Barta's bound for the XXZ model on a 12-site fragment of the honeycomb lattice

For 12 spins 1/2, H = Σ (SᵢˣSⱼˣ + SᵢʸSⱼʸ + 0.5 SᵢᶻSⱼᶻ) over 12 bonds: 1–4, 2–3, 2–5, 4–5, 4–7, 5–8, 6–7, 7–9, 8–10, 9–10, 9–11, 11–12. Bound the lowest energy E with total Sᶻ = 0, and the step from E to the lowest energy with Sᶻ = 1.

Bounds are rounded outwards (lower ones down, upper ones up) unless marked “about”, and the stars' minima are rounded down. Errors and the step's range come from the printed bounds.

Rotating the sublattice {1,3,5,7,10,11} by π about z (Marshall) makes every exchange element −1/2, so E ≥ min Hψ/ψ for any ψ > 0 on the 924 configurations with 6 spins down. If a counts antiparallel bonds, ψ = 1 has Hψ/ψ = 1.5 − 0.75a. As a is at most 12 and averages 12×2×6×6/(12×11) = 72/11, −7.5 ≤ E ≤ −3.409.

Take ψ = tᵃ with t = 1.29. Exchanging an antiparallel bond's spins adds −½t^(the change in a) to the diagonal energy. The worst configuration at each a:
a | configurations | down spins of the worst | Hψ/ψ
12 | 2 | {1,3,5,7,10,11} | −1.5 − ½(2t⁻¹ + 3t⁻² + 4t⁻³ + 3t⁻⁴) ≥ −4.650
11 | 4 | {2,4,6,8,9,11} | −1.25 − ½(t + 2t⁻¹ + 4t⁻² + 2t⁻³ + 2t⁻⁴) ≥ −4.699
10 | 24 | {3,4,5,6,10,11} | −1 − ½(3 + 6t⁻¹ + t⁻²) ≥ −5.127
9 | 88 | {1,2,6,8,9,11} | −0.75 − ½(t² + t + 2 + 4t⁻¹ + t⁻²) ≥ −5.078
8 | 144 | {1,2,5,6,9,11} | −0.5 − ½(4t + 4) ≥ −5.080
7 | 188 | {3,4,5,7,9,11} | −0.25 − ½(t³ + 2t² + 2t + 2t⁻¹) ≥ −5.053
6 | 238 | {2,4,5,7,9,11} | −½(2t³ + 2t² + 2t) ≥ −5.101
5 | 140 | {1,3,4,7,9,10} | 0.25 − ½(t⁴ + t³ + 2t² + t) ≥ −4.518
4 | 66 | {2,3,6,7,9,10} | 0.5 − ½(t⁴ + 2t³ + t²) ≥ −3.864
3 | 28 | {2…7} | 0.75 − ½(t⁴ + t³ + t²) ≥ −2.541
2 | 2 | {1…5,8} | 1 − ½(t⁴ + t²) ≥ −1.217
So E ≥ −5.127. Raising t worsens the row a = 6, and lowering it a = 10. Numerically, those values of a hold 4.7% and 18% of the true state's weight.

For comparison, a star of d bonds with Sᶻ = m has its lowest level at −Δ/4 − ½√((d+1)²/4 + (Δ² − 1)m²) if |m| ≤ (d − 1)/2, where Δ = 0.5 is the zz coupling. Its polarized states, at Δd/4, lie higher. H is the sum of the stars of 1, 2 and 3 bonds around {1,3,5,7,10,11}, with the minima −0.125 − 2/4, −0.125 − ½√(1.5² − 0.75×0.5²) and −0.125 − 4/4, so E ≥ −2×0.625 − 2×0.844 − 2×1.125 = −5.188.

The eigenvector certifies −4.45808 ≤ E ≤ −4.45807. Barta's and Rayleigh's bounds, each optimized, with parameters counted after symmetry and errors relative to that upper end:
  tᵃ (1 parameter): −5.121 (15%) and −4.195 (5.9%)
  a factor per bond (7 parameters): −4.773 (7.1%) and −4.380 (1.8%)
  + pairs at distance 2 (15 parameters): −4.694 (5.3%) and −4.422 (0.81%)
  + all pairs (30 parameters, 0.2 s): −4.558 (2.2%) and −4.4489 (0.21%)
Rayleigh's best t is about 1.440, and at its unrounded value Barta's bound is about −6.5.

With 5 spins down, such functions give [−4.394, −4.2521]. So by them alone the step lies between −4.394 + 4.4489 = 0.0549 and −4.2521 + 4.558 = 0.3059. That sector's eigenvector certifies [−4.26155, −4.26154], and the two eigenvectors narrow the difference to [0.19652, 0.19654].